The spinless Salpeter equation for two quarks of mass 1.6 GeV in a Coulomb, logarithmic and linear potential

In the continuum in three dimensions (ħ = c = 1, r in GeV⁻¹), H = 2√(p² + 2.56) + V(r), with V = −0.25/r + 0.4 ln r + 0.1r. Bound the lowest level E for ℓ = 0, 1 and 3. Gaps are relative to the kinetic energy, without the rest mass.

Bounds are rounded outwards (lower ones down, upper ones up). Gaps and other percentages come from the printed numbers.

Two local substitutes for the root give lower bounds. One is Herbst's inequality, which in the sector ℓ is |p| ≥ C/r with C = 2Γ(ℓ/2 + 1)²/Γ(ℓ/2 + ½)². It's applied after √(p² + 2.56) ≥ s|p| + 1.6√(1 − s²) for any s in [0, 1]. The other uses that the square root is operator monotone: for any φ(r), 2.56 + p² ≥ M = 2.56 + φ′ + (2ℓ + 2)φ/r − φ², so H ≥ V + 2√M if M ≥ 0. From above, the root lies below each tangent (2.56 + p² + μ²)/(2μ), which gives a Schrödinger operator, and Ritz's method can take it exactly in momentum space. All bounds are proved in interval arithmetic. Brackets show the gap to the best bound on the other side.

For ℓ = 0, where the kinetic energy is about 0.435 (uncertified):
- With C = 2/π and s = 0.48, V + 0.96C/r ≥ 0.4414, with its minimum at r ≈ 0.76, and the mass adds about 2.8073, so E ≥ 3.248 (104%).
- φ = 0.5/r gives M = 0.25/r² + 2.56 and E ≥ 3.041 (151%), tightest at r ≈ 0.54.
- φ = 0.14/r + 1.24r/(1 + r) gives M = 0.1204/r² + 2.56 + 3.3728/(1 + r) − 1.24r/(1 + r)² − 1.5376r²/(1 + r)² and E ≥ 3.671 (6.5%), tightest at r ≈ 0.41 and 1.8.
- φ = 0.016/r + 1.317r/(1 + r) + 0.4e^(−2r) gives M = 0.015744/r² + 2.56 + 3.908856/(1 + r) − 1.317r/(1 + r)² − 1.734489r²/(1 + r)² + 0.7872e^(−2r)/r − 0.8e^(−2r) − 1.0536r e^(−2r)/(1 + r) − 0.16e^(−4r) and E ≥ 3.688 (2.6%), tightest at r ≈ 0.60 and 2.2.
- The best φ solves a Klein–Gordon problem: a validated node count shows 2.56 + p² ≥ max(3.6941 − V, 0)²/4, so E ≥ 3.6941 (1.2%).
- The nonrelativistic tangent μ = 1.6 adds 3.2 to the level of p²/1.6 + V, at most 0.54648, so E ≤ 3.7465 (12%).
- The tangent μ = 1.81 adds about 3.22436 to the level of p²/1.81 + V, at most 0.49897, so E ≤ 3.7234 (6.7%).
- The radial function e^(−0.92r) has ⟨V⟩ ≈ 0.05825 and ⟨p²⟩ = 0.8464, so Jensen's inequality would put its kinetic term below 3.69129. Its momentum density, ∝ p²/(p² + 0.8464)⁴, gives about 3.64668, so E ≤ 3.7050 (2.5%).
- Polynomials of 4, 6 and 8 terms times e^(−2r) give E ≤ 3.700336, 3.699179 and 3.699161 (1.5 s).
So 3.6941 ≤ E ≤ 3.699161, a gap of 1.2%. The last Ritz step gained 0.36% of that.

For ℓ = 1, where the kinetic energy is about 0.426 (uncertified):
- With C = π/2 and s = 0.46, V + 0.92C/r ≥ 1.0748, with its minimum at r ≈ 2.0, and the mass adds about 2.8413, so E ≥ 3.916 (60%).
- φ = 1.5/r gives M = 2.25/r² + 2.56 and E ≥ 3.883 (67%), tightest at r ≈ 1.9.
- φ = 0.09/r + 1.37r/(2 + r) gives M = 0.2619/r² + 2.56 + 6.6034/(2 + r) − 1.37r/(2 + r)² − 1.8769r²/(2 + r)² and E ≥ 4.1600 (2.3%), tightest at r ≈ 2.9.
- φ = 0.14/r + 1.15r/(2 + r) + 0.445r/√(100 + r²) gives M = 0.4004/r² + 2.56 + 5.428/(2 + r) + 2.1004/√(100 + r²) − 1.15r/(2 + r)² − 1.3225r²/(2 + r)² − 1.0235r²/((2 + r)√(100 + r²)) − 0.198025r²/(100 + r²) − 0.445r²/(100 + r²)^(3/2) and E ≥ 4.1664 (0.81%), tightest at r ≈ 1.3 and 3.2.
- The best φ gives E ≥ 4.16888 (0.23%).
- The nonrelativistic tangent μ = 1.6 adds 3.2 to the level of p²/1.6 + V, at most 1.006528, so E ≤ 4.20653 (8.8%).
- The tangent μ = 1.81 adds about 3.224365 to the level of p²/1.81 + V, at most 0.957755, so E ≤ 4.18212 (3.1%).
- The radial function r e^(−0.89r) has ⟨V⟩ ≈ 0.541451 and ⟨p²⟩ = 0.7921, so Jensen's inequality would put its kinetic term below 3.661749. Its momentum density, ∝ p⁴/(p² + 0.7921)⁶, gives about 3.638531, so E ≤ 4.17999 (2.6%).
- Polynomials of 4, 6 and 8 terms times r e^(−2r) give E ≤ 4.175453, 4.169867 and 4.169840 (1.3 s).
So 4.16888 ≤ E ≤ 4.169840, a gap of 0.23%. The last Ritz step gained 2.8% of that.

For ℓ = 3, where the kinetic energy is about 0.502 (uncertified):
- With C = 9π/8 and s = 0.49, V + 0.98C/r ≥ 1.7579, with its minimum at r ≈ 4.0, and the mass adds about 2.7895, so E ≥ 4.547 (32%).
- φ = 3/r gives M = 12/r² + 2.56 and E ≥ 4.530 (36%), tightest at r ≈ 3.9.
- φ = 0.5/r + 21.05r/(100 + r²) gives M = 3.25/r² + 2.56 + 168.4/(100 + r²) − 485.2025r²/(100 + r²)² and E ≥ 4.7050 (0.98%), tightest at r ≈ 3.0 and 5.4.
- φ = 0.19/r + 3r/(100 + r²) + 1.573r/(5 + r) gives M = 1.2939/r² + 2.56 + 13.55926/(5 + r) − 1.573r/(5 + r)² − 2.474329r²/(5 + r)² + 25.86/(100 + r²) − 9.438r²/((5 + r)(100 + r²)) − 15r²/(100 + r²)² and E ≥ 4.7073 (0.52%), tightest at r ≈ 2.4 and 5.1.
- The best φ gives E ≥ 4.70953 (0.078%).
- The nonrelativistic tangent μ = 1.6 adds 3.2 to the level of p²/1.6 + V, at most 1.553036, so E ≤ 4.75304 (8.7%).
- The tangent μ = 1.85 adds about 3.233784 to the level of p²/1.85 + V, at most 1.484684, so E ≤ 4.71847 (1.8%).
- The radial function r³ e^(−0.95r) has ⟨V⟩ ≈ 1.013824 and ⟨p²⟩ = 0.9025, so Jensen's inequality would put its kinetic term below 3.721559. Its momentum density, ∝ p⁸/(p² + 0.9025)¹⁰, gives about 3.706531, so E ≤ 4.72036 (2.2%).
- Polynomials of 4, 6 and 8 terms times r³ e^(−1.5r) give E ≤ 4.7100049, 4.7099206 and 4.7099201 (1.4 s).
So 4.70953 ≤ E ≤ 4.7099201, a gap of 0.078%. The last Ritz step gained 0.13% of that.

The step from ℓ = 0 to ℓ = 1 is therefore between 0.4697 and 0.4758 GeV.